Covering a molecule with small reduced density matrices: 6 electrons in 6 orbitals of glycolic acid with its C2–C3 bond stretched to 3.15 Å

Glycolic acid (C₂H₄O₃, SMILES OCC(=O)O, with its heavy atoms numbered from the left), with its C2–C3 bond stretched from 1.51 to 3.15 Å. Bond lengths in Å: C3–O4 1.20; C2–H7 1.10. We keep 6 electrons in 6 atom-centred combinations of RHF/6-31G orbitals, and freeze the other 34. They are 1 = sp(C2→H7), 2 = s(H7), 3 = p(C2→C3), 4 = sp(C3→C2), 5 = pz(C3), 6 = pz(O4).

H = Σ h_pq E_pq + ½ Σ (pq|rs)(E_pq E_rs − δ_qr E_ps), where E_pq = a_p†a_q + b_p†b_q, and a and b annihilate up and down electrons. Our bounds are for this finite model, defined by these rounded integrals, with h_pq = h_qp, (pq|rs) = (qp|rs) = (rs|pq) and all others zero. All energies are in millihartree.
h11 = −1954, h22 = −1598, h33 = −1834, h44 = −2009, h55 = −1791, h66 = −1892, h12 = −433, h13 = −84, h14 = 5, h15 = −1, h23 = 32, h25 = 1, h26 = −1, h34 = −73, h35 = −1, h45 = −7, h56 = −169
(11|11) = 816, (11|22) = 494, (11|33) = 541, (11|44) = 200, (11|55) = 162, (11|66) = 130, (22|22) = 814, (22|33) = 331, (22|44) = 165, (22|55) = 140, (22|66) = 114, (33|33) = 517, (33|44) = 242, (33|55) = 202, (33|66) = 185, (44|44) = 654, (44|55) = 543, (44|66) = 316, (55|55) = 623, (55|66) = 364, (66|66) = 807
(12|12) = 13, (13|13) = 56, (14|14) = 1, (23|23) = 6, (34|34) = 5, (35|35) = 1, (36|36) = 3, (45|45) = 70, (46|46) = 1, (56|56) = 5
(11|12) = 8, (11|13) = −1, (11|14) = −2, (11|15) = −2, (11|16) = 1, (11|23) = 2, (11|24) = −3, (11|34) = −14, (11|45) = 2, (11|56) = −1, (22|12) = 25, (22|13) = −9, (22|14) = 1, (22|15) = −1, (22|23) = −23, (22|24) = −9, (22|25) = −1, (22|34) = −3, (22|35) = 1, (22|45) = 4, (22|56) = −1, (33|12) = −8, (33|13) = 14, (33|14) = −2, (33|15) = −1, (33|23) = 13, (33|34) = −7, (33|56) = −2, (44|13) = 14, (44|23) = 6, (44|24) = 1, (44|34) = 3, (44|56) = −7, (55|13) = 10, (55|14) = −1, (55|15) = −1, (55|23) = 3, (55|24) = 1, (55|34) = −3, (55|56) = −3, (66|13) = 7, (66|14) = −1, (66|24) = 2, (66|34) = −15, (66|56) = −7
(12|23) = −3, (12|34) = 1, (12|45) = 1, (13|14) = −4, (13|23) = 2, (13|24) = 1, (13|34) = 3, (13|45) = 2, (23|24) = 1, (23|34) = 1, (34|56) = 1, (35|45) = 3, (36|45) = 1, (36|46) = −1, (45|46) = −4

We want to raise a lower bound on the energy E of the lowest singlet by treating small clusters of orbitals exactly. Which clusters should they be, and how much does it matter that they agree where they overlap? The variational 2-RDM (two-electron reduced density matrix) lower bound, or bootstrap, is a semidefinite program. Its unknowns are the one- and two-body moments (expectation values), and it minimizes ⟨H⟩ under conditions that the true state meets. The moments that it finds, the minimizer, need not be those of any state. They can be taken real, and averaged over spin rotations. We start with the sum rules ⟨N⟩ = 6, ⟨E_pq N⟩ = 6⟨E_pq⟩ and ⟨S²⟩ = 0, and with ⟨O†O⟩ ≥ 0 for every O that removes two electrons (the P condition), adds two (Q) or moves one (G). At each step we try several further conditions, and keep the cheapest that gains at least half as much as the best.

For orbital 1, say, α1 = a1†a1, β1 = b1†b1, α1′ = 1 − α1, n1 = E11, q1 = n1 − 1, S1 is its spin, and s1 projects on single occupation. A configuration lists the number of electrons in each orbital. The upper bound comes from a trial state, here the lowest singlet eigenvector, at −8117.951. Its main configurations, with their weights rounded down, are 111111 24.0%, 111102 15.2%, 201111 10.7%, 110202 7.0%, 201102 6.9%, 110211 6.6%. Numbers are computed in floating point unless they are called proved. Proved bounds are rounded outwards. Unproved energies and gains can be off by 1 in their last digit, as we round them so that they add up. Working uses the printed numbers, an expectation value given without working uses the unrounded moments, and a 0 may be a small number rounded.

Step 1. P, Q and G give −8125.477, which leaves a gap of 7.526. We show a few of the moments, rounded, in units of 10⁻⁴. We mostly pick ones that differ a lot from the trial state's, or that a test below depends on.
moment | meaning | trial state | minimizer
s6 | pz(O4) singly occupied | 5594 | 5690
q4q5 | excess electrons in sp(C3→C2) times excess electrons in pz(C3) | −1099 | −1326
S1·S3 | spin correlation of sp(C2→H7) and p(C2→C3) | 136 | 278
S2·S3 | spin correlation of s(H7) and p(C2→C3) | −146 | −283
S4·S5 | spin correlation of sp(C3→C2) and pz(C3) | 405 | 490
E31² | a pair from sp(C2→H7) to p(C2→C3) | −86 | −207
E54² | a pair from sp(C3→C2) to pz(C3) | −216 | −418
Against the trial state, the minimizer changes the terms of H that move no electrons by −14.59. Among the others, it saves most on moving a pair from sp(C3→C2) to pz(C3) (−1.41), then a pair from sp(C2→H7) to p(C2→C3) (−0.68).

Erdahl's T1 condition is ⟨O†O + OO†⟩ ≥ 0 for any sum O of products of three annihilators. The three-body terms cancel. T2 is like T1, but for products of a creator followed by two annihilators. The negative eigenvalues of the whole T1 matrix, over spin orbitals, add up to −2108 in those units, with most weight on products of the orbitals 456 (14%), 123 (10%), 345 (6%) and 356 (6%). Those of T2 add up to −8875, led by 3†56 (5%), 5†56 (3%), 5†34 (3%) and 4†34 (3%).

To find the numbered tests, we scan thousands of simple inequalities at the minimizer, and pick a few that it breaks, favouring short ones with a large estimated gain.

(1) X = α4 + α5 + β5 + α6 + β6 − 2 takes integer values, so X(X − 1) ≥ 0.
⟨½X(X − 1)⟩ = ⟨3 − 2 α4 − 2 α5 − 2 β5 − 2 α6 − 2 β6 + α4α5 + α4β5 + α4α6 + α4β6 + α5β5 + α5α6 + β5α6 + α5β6 + β5β6 + α6β6⟩ = 30000 − 2(6096) − 2(3203) − 2(3203) − 2(6807) − 2(6807) + 1981 + 1655 + 4095 + 4429 + 394 + 19 + 2828 + 2828 + 19 + 3962 = −22, which is impossible. The trial state gives 9.3.

(2) This tests the spins and occupations of sp(C3→C2), pz(C3) and pz(O4) with the T1 operators u = b4a5a6 and v = a4a5b6, writing (u,v) for ⟨u†v + vu†⟩.
(u,u) = ⟨β4α5α6 + β4′α5′α6′⟩ = ⟨1 − β4 − α5 − α6 + β4α5 + β4α6 + α5α6⟩ = 10000 − 6096 − 3203 − 6807 + 1655 + 4429 + 19 = −3, which is already impossible
(v,v) = ⟨α4α5β6 + α4′α5′β6′⟩ = ⟨1 − α4 − α5 − β6 + α4α5 + α4β6 + α5β6⟩ = 10000 − 6096 − 3203 − 6807 + 1981 + 4429 + 2828 = 3132
(u,v) = ⟨−a4†b6†b4a6⟩ = −334
For O = 9u + v, (O,O) = 81(−3) + 3132 + 18(−334) = −3123, which is impossible. The trial state gives 819.

We can ask that a few orbitals have a positive reduced density matrix, with only the electron numbers and spins that the other orbitals can complete. Its higher moments are new unknowns, shared with any other condition on those orbitals.
A condition's cost is its number of Lagrange multipliers: one for an equation or inequality, and r(r + 1)/2 for each spin block with r rows, which makes 2034 for P, Q and G. Its least eigenvalue is that of its matrix at the current minimizer, in the moments' units, with a row for each distinct product of operators. Its gain is the rise in the bound when we add it and solve again. A density matrix has a row for each allowed state. Higher moments are chosen to make the least eigenvalue as large as possible, even where kept conditions share them.
We rank the small sets of orbitals by an estimate of their gain, and try the leading ones and a few others.
condition | cost | least eigenvalue | gain
density matrix of {2,4,5} | 105 | 21 | 0.000
density matrix of {3,4,5} | 105 | −6.5 | 1.284
density matrix of {3,5,6} | 105 | −6.6 | 2.513
density matrix of {4,5,6} | 105 | −9.8 | 3.773
We keep the density matrix of {4,5,6}, and the gap falls to 3.753.

T2′ extends T2 by letting each of its two squares add its own single annihilators, on any of the same orbitals, to O. Braces limit O to some orbitals. Doublet or quartet limits O to that spin. Occupation probabilities are only the diagonal of a density matrix: each pattern of up and down electrons on the orbitals gets a nonnegative probability. Three-positivity is ⟨O†O⟩ ≥ 0 for every O with terms of degree one and three, with the three-body moments as new unknowns.
How much of that density matrix was needed? Each of these follows from it, and is tried in its place.
condition | cost | least eigenvalue | gain | part of its gain
occupation probabilities of {4,5,6} | 36 | −0.67 | 0.705 | 19%
T1 on {4,5,6} | 37 | −90 | 2.485 | 66%
quartet T2 on {4,5,6} | 45 | −37 | 0.733 | 19%
density matrices of {4,5}, {4,6} and {5,6} | 45 | −2.1 | 0.115 | 3%
T2′ on {4,5,6} | 606 | −112 | 2.471 | 65%
T1 on {4,5,6} plus T2′ on {4,5,6} | 643 | – | 2.792 | 74%
three-positivity on {4,5,6} | 1094 | −103 | 3.641 | 97%

Step 2.
moment | meaning | trial state | minimizer
q1q3 | excess electrons in sp(C2→H7) times excess electrons in p(C2→C3) | −551 | −609
S1·S3 | spin correlation of sp(C2→H7) and p(C2→C3) | 136 | 271
S2·S4 | spin correlation of s(H7) and sp(C3→C2) | 110 | 241
E31² | a pair from sp(C2→H7) to p(C2→C3) | −86 | −188
E54² | a pair from sp(C3→C2) to pz(C3) | −216 | −261

(3) This tests the spins and occupations of sp(C2→H7), s(H7) and p(C2→C3) with the T1 operators u = a1a2b3 and v = a1b2a3.
(u,u) = ⟨α1α2β3 + α1′α2′β3′⟩ = ⟨1 − α1 − α2 − β3 + α1α2 + α1β3 + α2β3⟩ = 10000 − 5685 − 4333 − 3923 + 24 + 2062 + 1850 = −5, which is already impossible
(v,v) = ⟨α1β2α3 + α1′β2′α3′⟩ = ⟨1 − α1 − β2 − α3 + α1β2 + α1α3 + β2α3⟩ = 10000 − 5685 − 4333 − 3923 + 2923 + 2242 + 1850 = 3074
(u,v) = ⟨−a2†b3†b2a3⟩ = −175
For O = 18u + v, (O,O) = 324(−5) + 3074 + 36(−175) = −4846, which is impossible. The trial state gives 1636.

(4) X = α1 + α2 + β3 − 1 takes integer values, so X(X − 1) ≥ 0.
⟨½X(X − 1)⟩ = ⟨1 − α1 − α2 − β3 + α1α2 + α1β3 + α2β3⟩ = −6, which is impossible. The trial state gives 6.7.

An independent density matrix keeps its higher moments to itself, which matters only if it has two or more orbitals in common with another.
condition | cost | least eigenvalue | gain if independent | gain
density matrix of {1,2,3} | 105 | −3.0 | – | 1.149
density matrix of {1,2,4} | 105 | −3.2 | – | 0.927
density matrix of {3,4,5} | 105 | −3.2 | 0.835 | 0.937
density matrix of {3,5,6} | 105 | −2.8 | 0.073 | 0.073
We keep the density matrix of {1,2,3}, and the gap falls to 2.604.

Step 3.
moment | meaning | trial state | minimizer
S1·S5 | spin correlation of sp(C2→H7) and pz(C3) | −16 | −39
S2·S3 | spin correlation of s(H7) and p(C2→C3) | −146 | −182
S2·S4 | spin correlation of s(H7) and sp(C3→C2) | 110 | 162
E43 | an electron from p(C2→C3) to sp(C3→C2) | 8229 | 8230
E31² | a pair from sp(C2→H7) to p(C2→C3) | −86 | −140

The negative eigenvalues of T1 add up to −1697, led by 346 (8%), 345 (7%), 456 (7%) and 123 (5%). Those of T2 add up to −7830, led by 3†34 (3%), 4†34 (3%), 5†34 (3%) and 3†46 (3%).

condition | cost | least eigenvalue | gain if independent | gain
density matrix of {1,2,4} | 105 | −2.6 | 0.308 | 0.314
density matrix of {2,4,6} | 105 | 22 | 0.000 | 0.000
density matrix of {3,4,5} | 105 | −2.7 | 0.849 | 0.942
density matrix of {3,5,6} | 105 | −2.9 | 0.348 | 0.357
The last addition has raised the gain of the density matrix of {3,5,6} from 0.073 to 0.357. We keep the density matrix of {3,4,5}, and the gap falls to 1.662.

Step 4.
moment | meaning | trial state | minimizer
S1·S3 | spin correlation of sp(C2→H7) and p(C2→C3) | 136 | 168
S2·S3 | spin correlation of s(H7) and p(C2→C3) | −146 | −183
S2·S4 | spin correlation of s(H7) and sp(C3→C2) | 110 | 151
E43 | an electron from p(C2→C3) to sp(C3→C2) | 8229 | 8250
E51 | an electron from sp(C2→H7) to pz(C3) | 49 | 413
Against the trial state, the minimizer changes the terms of H that move no electrons by −2.07. Among the others, it saves most on moving an electron from p(C2→C3) to sp(C3→C2) (−0.55), then an electron from sp(C2→H7) to pz(C3) (−0.29), then a pair from sp(C2→H7) to p(C2→C3) (−0.28).

condition | cost | least eigenvalue | gain if independent | gain
density matrix of {1,2,4} | 105 | −2.7 | 0.129 | 0.130
density matrix of {1,5,6} | 105 | −0.39 | 0.002 | 0.123
density matrix of {2,3,4} | 105 | −0.83 | 0.031 | 0.144
density matrix of {3,5,6} | 105 | −1.4 | 0.154 | 0.197
We keep the density matrix of {3,5,6}, and the gap falls to 1.465.

Step 5.
moment | meaning | trial state | minimizer
q1q4 | excess electrons in sp(C2→H7) times excess electrons in sp(C3→C2) | 505 | 578
q2q4 | excess electrons in s(H7) times excess electrons in sp(C3→C2) | −515 | −587
S2·S4 | spin correlation of s(H7) and sp(C3→C2) | 110 | 128
E43 | an electron from p(C2→C3) to sp(C3→C2) | 8229 | 8241
E51 | an electron from sp(C2→H7) to pz(C3) | 49 | 354

The negative eigenvalues of T1 add up to −1322, led by 124 (6%), 356 (6%), 346 (6%) and 345 (5%). Those of T2 add up to −5993, led by 4†56 (2%), 5†34 (2%), 5†56 (2%) and 4†34 (2%).

condition | cost | least eigenvalue | gain if independent | gain
density matrix of {1,2,4} | 105 | −2.1 | 0.025 | 0.026
density matrix of {1,2,5} | 105 | −0.38 | 0.014 | 0.076
density matrix of {1,2,6} | 105 | −1.3 | 0.003 | 0.048
density matrix of {2,3,4} | 105 | −0.58 | 0.010 | 0.056
density matrix of {2,4,5} | 105 | 24 | 0.000 | 0.000
We keep the density matrix of {1,2,5}, and the gap falls to 1.389.

These five additions cost 525. Leaving out each addition in turn would lose 0.796, 1.360, 0.789, 0.184 and 0.076. For comparison, P, Q and G would leave 1.215 with the density matrices of all triples at a cost of 2100, or 0.960 with all of T1 at a cost of 2695, or 0.096 with all of T2′ at a cost of 30201.

For the conditions that we kept, the Lagrange multipliers write H as a constant plus terms with nonnegative expectation values (a sum-of-squares certificate, too long to print). Rounding them and the trial state, checking in exact arithmetic and rounding the result outwards proves −8119.341 ≤ E ≤ −8117.950.
Evaluating the certificate in the trial state shows where the remaining gap is, rounded so as to add up: 0.106 in P, 0.040 in Q, 0.699 in G, 0.028 in the density matrix of {4,5,6}, 0.069 in the density matrix of {1,2,3}, 0.388 in the density matrix of {3,4,5}, 0.016 in the density matrix of {3,5,6} and 0.043 in the density matrix of {1,2,5}.